Enclosing the natural occupation numbers of cubane

Cubane, C₈H₈, has the SMILES C12C3C4C1C5C2C3C45, whose order numbers its heavy atoms. The conformer taken has these (x, y, z) in Å and their images under x → −x, y → −y and z → −z: C1 (1.11, 0, 0.79), C3 (0, −1.11, −0.79), H on C1 (2.00, 0, 1.42), H on C3 (0, −2.00, −1.42). Ĥ is the Coulomb Hamiltonian of 12 electrons (44 more are frozen) in 9 orbitals: 1au² 4b₂u² 4b₃u² 3b₂g² 3b₃g² 7ag² of Hartree–Fock (RHF) in 6-31G, and the span of their 3 most occupied MP2 natural virtuals. Its rounded integrals define a finite-basis problem, not the continuum one. Energies are in mEh, with totals counted from E(RHF) = −307.252 Eh. The Fock levels are 1au −391, 4b₂u −387, 4b₃u −387, 3b₂g −386, 3b₃g −386, 7ag −381 (22% on H), 4b₂g 514, 4b₃g 514 and 2b₁g 521. Percentages are uncertified weights of orbitals on atoms (all H together) and, below, of vectors in excitations i → a of the RHF determinant (only the largest are listed).

ψ is the lowest of 356 ¹Ag states (in D₂h), and n₁ ≥ … ≥ n₉ are the eigenvalues of its spin-summed one-electron density matrix. Given sharp floors L under its energy and β under the next level, bound them from the energies E and occupations of trial states φ: the normalized Møller–Plesset wavefunctions through a given order. Bounds are rounded outwards. Widths are taken from the printed bounds; other table entries, intermediate steps and diagnostics use unrounded values.

As an exception, sums of occupations come from their rounded bounds. The margin (±) from Weyl's inequality is rounded up.

The second ¹Ag level (49% 3b₃g → 4b₃g), rounded down, is β = 604. A verified Cholesky factorization of Ĥ − β plus a rank-one term proves that only ψ lies below it (this step needs the whole matrix, and is not timed below). A converged Temple bound gives L ≈ −12.2541. By Eckart, the angle between φ and ψ has sin²θ ≤ (E − L)/(β − L). Half of any orbital's occupation is a probability, sin²α, and no measurement separates two states by more than their angle, so α moves by at most θ. By min–max this holds for each n_k.

Order 2 lies 0.086653 above L, so θ ≤ arcsin √(0.086653/616.254) ≈ 0.01186. Its n₇ = 0.00532 has α = 0.0516, so ψ's lies between 2 sin²(0.0516 − θ) and 2 sin²(0.0516 + θ), in [0.0031, 0.0081]. Its n₆ = 1.99538 has α = 1.5227, so ψ's lies between 2 sin²(1.5227 − θ) and 2 sin²(1.5227 + θ), in [1.9928, 1.9974]. Weyl's inequality with the trace distance gives only n₇ = 0.0053 ± 0.0238, which does not even prove it positive. The last column divides by the uncertified true n₇ = 0.00622.
φ | dimension | ms to find φ | E − L | θ ≤ | true θ (uncertified) | n₆ of φ | of ψ | n₇ of φ | of ψ | width/n₇
RHF | 1 | <0.1 | 12.3 | 0.142 | 0.096 | 2 | [1.960, 2] | 0 | [0, 0.040] | 6.4
order 1 | 33 | 0.1 | 0.934 | 0.0390 | 0.027 | 1.9971 | [1.988, 2] | 0.0033 | [0, 0.013] | 2.1
order 2 | 246 | 0.2 | 0.0867 | 0.0119 | 0.0081 | 1.9954 | [1.9928, 1.9974] | 0.0053 | [0.0031, 0.0081] | 0.80
order 3 | 356 | 0.2 | 0.00882 | 0.00379 | 0.0025 | 1.9948 | [1.9939, 1.9956] | 0.0060 | [0.0051, 0.0069] | 0.29
order 4 | 356 | 0.2 | 0.000928 | 0.00123 | 0.00082 | 1.9946 | [1.99435, 1.99487] | 0.0061 | [0.00587, 0.00642] | 0.088

With order 4's θ ≤ 0.00123:
occupation | φ's natural orbital | in φ | α | in ψ
n₁, n₂ | degenerate | 1.9992 | 1.5512 | [1.99913, 1.99933]
n₃ | 100% 7ag | 1.9991 | 1.5495 | [1.99898, 1.99920]
n₄ | 100% 1au | 1.9950 | 1.5207 | [1.99472, 1.99522]
n₅, n₆ | degenerate | 1.9946 | 1.5189 | [1.99435, 1.99487]
n₇, n₈ | degenerate | 0.0061 | 0.0554 | [0.00587, 0.00642]
n₉ | 100% 2b₁g | 0.0060 | 0.0546 | [0.00568, 0.00623]

The weak occupations, from n₇ on, add up to [0.0174, 0.0191], while 12 less the others gives [0.0171, 0.0194]. Provably none lies between 0.02 and 1.98, a common rule for choosing active orbitals. Lowering L by 0.1 would widen n₇ to [0.0036, 0.0093], by 1 to [0.0004, 0.0183] and by 10 to [0, 0.066].